Casimir bounds for Cu₅Ni₂ as an elongated triangular pyramid

Sites 1, 2 are Ni²⁺ (s = 1); sites 3…7 are Cu²⁺ (s = 1/2). H = Σ J Sᵢ·Sⱼ over 12 bonds (model values, cm⁻¹):
J = 20 on 1–3, 1–4, 1–7, 2–3, 2–5, 2–7
J = 12 on 1–2
J = −10 on 3–6, 3–7, 4–5, 4–6, 5–6
Bound E₀, the lowest of its 288 energies, by splitting H into solvable pieces.

Bounds are rounded outwards (lower ones down, upper ones up). Gaps, the slack and its shares come from the printed numbers.

If H is a sum of pieces, E₀ is at least the sum of their lowest eigenvalues. S(A) sums the spins on the sites A, so S(A)² = Σ s(s+1) + 2Σ Sᵢ·Sⱼ. Two such spins of sizes a and b, coupled to c (written a ⊗ b → c), have S(A)·S(B) = [c(c+1) − a(a+1) − b(b+1)]/2. Images are under (1 2)(4 5).

Minimizing each bond, E₀ ≥ −12×1×(1 + 1) − 6×20×(1/2)×(1 + 1) − 5×10×(1/2)×(1/2) = −156.5. That would need S₁·S(2,3,4,7) = −2 − 3×1 = −5, below its minimum −3.5.

A star is a site with some of its neighbours. A linear program shares the couplings among stars:
  6 S₁·S(2,3,4,7) ≥ −6×1×(5/2 + 1) = −21; likewise S₂·S(1,3,5,7)
  14 S₁·S(3,4,7) ≥ −14×1×(3/2 + 1) = −35; likewise S₂·S(3,5,7)
  −10 S₃·S₆ ≥ −10×(1/2)×(1/2) = −2.5
  −10 S₃·S₇ ≥ −10×(1/2)×(1/2) = −2.5
  −10 S₄·S₅ ≥ −10×(1/2)×(1/2) = −2.5
  −10 S₄·S₆ ≥ −10×(1/2)×(1/2) = −2.5; likewise S₅·S₆
Pairs in several pieces get their full J: 2×6 = 12 on 1–2; 14 + 6 = 20 on 1–3, 1–4, 1–7 (and pairs equivalent by symmetry). So E₀ ≥ −2×21 − 2×35 − 2.5 − 2.5 − 2.5 − 2×2.5 = −124.5. No weights do better: ⟨Sᵢ·Sⱼ⟩ = −1 on 1–2, 1–4, 2–5; −0.75 on 1–3, 1–7, 2–3, 2–7; 0.25 on 3–6, 3–7, 4–5, 4–6, 5–6 obeys all such inequalities at this energy. But it makes S(1,2,3,7)² = 5.5 + 2×(−1 − 4×0.75 + 0.25) = −2, below its minimum 0.

Adding triangles and tetrahedra:
  8 S₁·S(3,4,7) ≥ −8×1×(3/2 + 1) = −20; likewise S₂·S(3,5,7)
  6 S(1,2,3,7)² ≥ 0
  12 S₁·S₄ ≥ −12×(1/2)×(1 + 1) = −12; likewise S₂·S₅
  −10 S₃·S₆ ≥ −10×(1/2)×(1/2) = −2.5
  −22 S₃·S₇ ≥ −22×(1/2)×(1/2) = −5.5
  −10 S₄·S₅ ≥ −10×(1/2)×(1/2) = −2.5
  −10 S₄·S₆ ≥ −10×(1/2)×(1/2) = −2.5; likewise S₅·S₆
Pairs in several pieces get their full J: 12 + 8 = 20 on 1–3, 1–4, 1–7; 12 − 22 = −10 on 3–7 (and pairs equivalent by symmetry). Subtract the squares' s(s+1) terms, 12×2 + 12×0.75 = 33. So E₀ ≥ −2×20 − 2×12 − 2.5 − 5.5 − 2.5 − 2×2.5 − 33 = −112.5. Bicliques such as S(1,2)·S(3,7) gain nothing.

S(A)², S(B)² and S(A)·S(B) commute, so mixed pieces are solvable too, bonded or not:
  15 S(1,2,7)·S(3,4,5) + 5.5 S(1,2,7)² + 9.5 S(3,4,5)² is least at 3/2 ⊗ 3/2 → 0: 15×(−3.75) + 5.5×3.75 + 9.5×3.75 = 0
  −15 S₄·S(2,3,5,7) + 2.5 S(2,3,5,7)² is least at 1/2 ⊗ 3/2 → 2: −15×0.75 + 2.5×3.75 = −1.875 [2 images]
  4 S₇·S(1,2) + 0.5 S(1,2)² is least at 1/2 ⊗ 2 → 3/2: 4×(−1.5) + 0.5×6 = −3
  −9 S₃·S₄ ≥ −9×(1/2)×(1/2) = −2.25; likewise S₃·S₅
  −10 S₃·S₆ ≥ −10×(1/2)×(1/2) = −2.5
  −35 S₃·S₇ ≥ −35×(1/2)×(1/2) = −8.75
  S₄·S₅ ≥ −(1/2)×(1/2 + 1) = −0.75
  −10 S₄·S₆ ≥ −10×(1/2)×(1/2) = −2.5; likewise S₅·S₆
  −5 S₄·S₇ ≥ −5×(1/2)×(1/2) = −1.25; likewise S₅·S₇
Pairs in several pieces get their full J: 11 + 1 = 12 on 1–2; 15 + 5 = 20 on 1–3, 1–4; 15 − 15 = 0 on 1–5; 11 + 5 + 4 = 20 on 1–7; 19 + 5 − 9 − 15 = 0 on 3–4; 15 + 2×5 − 35 = −10 on 3–7; 19 + 1 − 2×15 = −10 on 4–5; 15 + 5 − 5 − 15 = 0 on 4–7 (and pairs equivalent by symmetry). Subtract the squares' s(s+1) terms, 17×2 + 49×0.75 = 70.75. So E₀ ≥ −2×1.875 − 3 − 2×2.25 − 2.5 − 8.75 − 0.75 − 2×2.5 − 2×1.25 − 70.75 = −101.5.

Any state's mean energy bounds E₀ from above. A collinear state with 3…7 down frustrates 1–2 and gives −6×10 − 5×2.5 + 12 = −60.5. In a coupled state Sᵢ acts as gᵢS(A) (projection theorem), with g = 1 at first. Joining A to B adds the energy K times the product S(A)·S(B), where K = Σ J gᵢgⱼ over the bonds between them:
  Align S(3,7) to 1: g = 1/2, inner bonds −10×0.25 = −2.5.
  S₂ with S₅, 1 ⊗ 1/2 → 1/2: product (0.75 − 2 − 0.75)/2 = −1, K = 20, energy −20; g scales by (2 − 1)/0.75 = 4/3 and −1/3.
  S₁ with S₄, 1 ⊗ 1/2 → 1/2: product (0.75 − 2 − 0.75)/2 = −1, K = 20, energy −20; g scales by (2 − 1)/0.75 = 4/3 and −1/3.
  S(1,4) with S(2,5), 1/2 ⊗ 1/2 → 1: product (2 − 0.75 − 0.75)/2 = 0.25, K = 12×(4/3)×(4/3) − 10×(−1/3)×(−1/3) = 182/9, energy 91/18; g scales by 1/2 and 1/2.
  S(1,2,4,5) with S(3,7), 1 ⊗ 1 → 0: product (0 − 2 − 2)/2 = −2, K = 4×20×(1/2)×(2/3) = 80/3, energy −160/3.
So E₀ ≤ −2.5 − 2×20 + 91/18 − 160/3 = −817/9, with S = 1/2 carried by S₆.

method | certified E₀ | relative gap to −94.401
12 bonds | ≥ −156.500 | 66%
+ 49 stars | ≥ −124.500 | 32%
+ 6 triangles and tetrahedra | ≥ −112.500 | 19%
+ 6 bicliques | ≥ −112.500 | 19%
13 pieces as above | ≥ −101.500 | 7.5%
best mixed pieces found (<0.1 s) | ≥ −100.501 | 6.5%
SDP, ⟨O†O⟩ ≥ 0 for O linear in the spins (13 moments, <0.1 s) | ≥ −160.470 | 70%
SDP, O quadratic (86 moments, <0.1 s) | ≥ −94.541 | 0.15%
collinear | ≤ −60.500 | 36%
coupled | ≤ −90.777 | 3.8%
diagonalization (blocks ≤ 24, <0.1 s) | −94.402 to −94.401 | 0

Uncertified ⟨Sᵢ·Sⱼ⟩, averaged over images, in the ground state (coupled state in brackets): 0.684 (0.444) on 1–2, −0.695 (−0.667) on 1–3, −0.954 (−1.000) on 1–4, −0.702 (−0.667) on 1–7, 0.174 (0.000) on 3–6, 0.249 (0.250) on 3–7, 0.105 (0.028) on 4–5, 0.163 (0.000) on 4–6. The last split's slack, −94.401 + 101.5 = 7.099, divides among its pieces by how far their means in that state (from unrounded correlations) exceed their minima:
piece | mean | minimum | share with images
−10 S₄·S₆ | −1.63 | −2.5 | 25%
15 S(1,2,7)·S(3,4,5) + 5.5 S(1,2,7)² + 9.5 S(3,4,5)² | 1.63 | 0 | 23%
S₄·S₅ | 0.11 | −0.75 | 12%
−15 S₄·S(2,3,5,7) + 2.5 S(2,3,5,7)² | −1.47 | −1.875 | 11%
−9 S₃·S₄ | −1.86 | −2.25 | 11%
−10 S₃·S₆ | −1.74 | −2.5 | 11%
−5 S₄·S₇ | −1.03 | −1.25 | 6%
4 S₇·S(1,2) + 0.5 S(1,2)² | −2.932 | −3 | 1%
−35 S₃·S₇ | −8.732 | −8.75 | <0.5%

Diagonalization finds S = 1/2 for the ground state. It puts other total spins, led by 3/2, above −78.442, so at least 15.959 cm⁻¹ higher.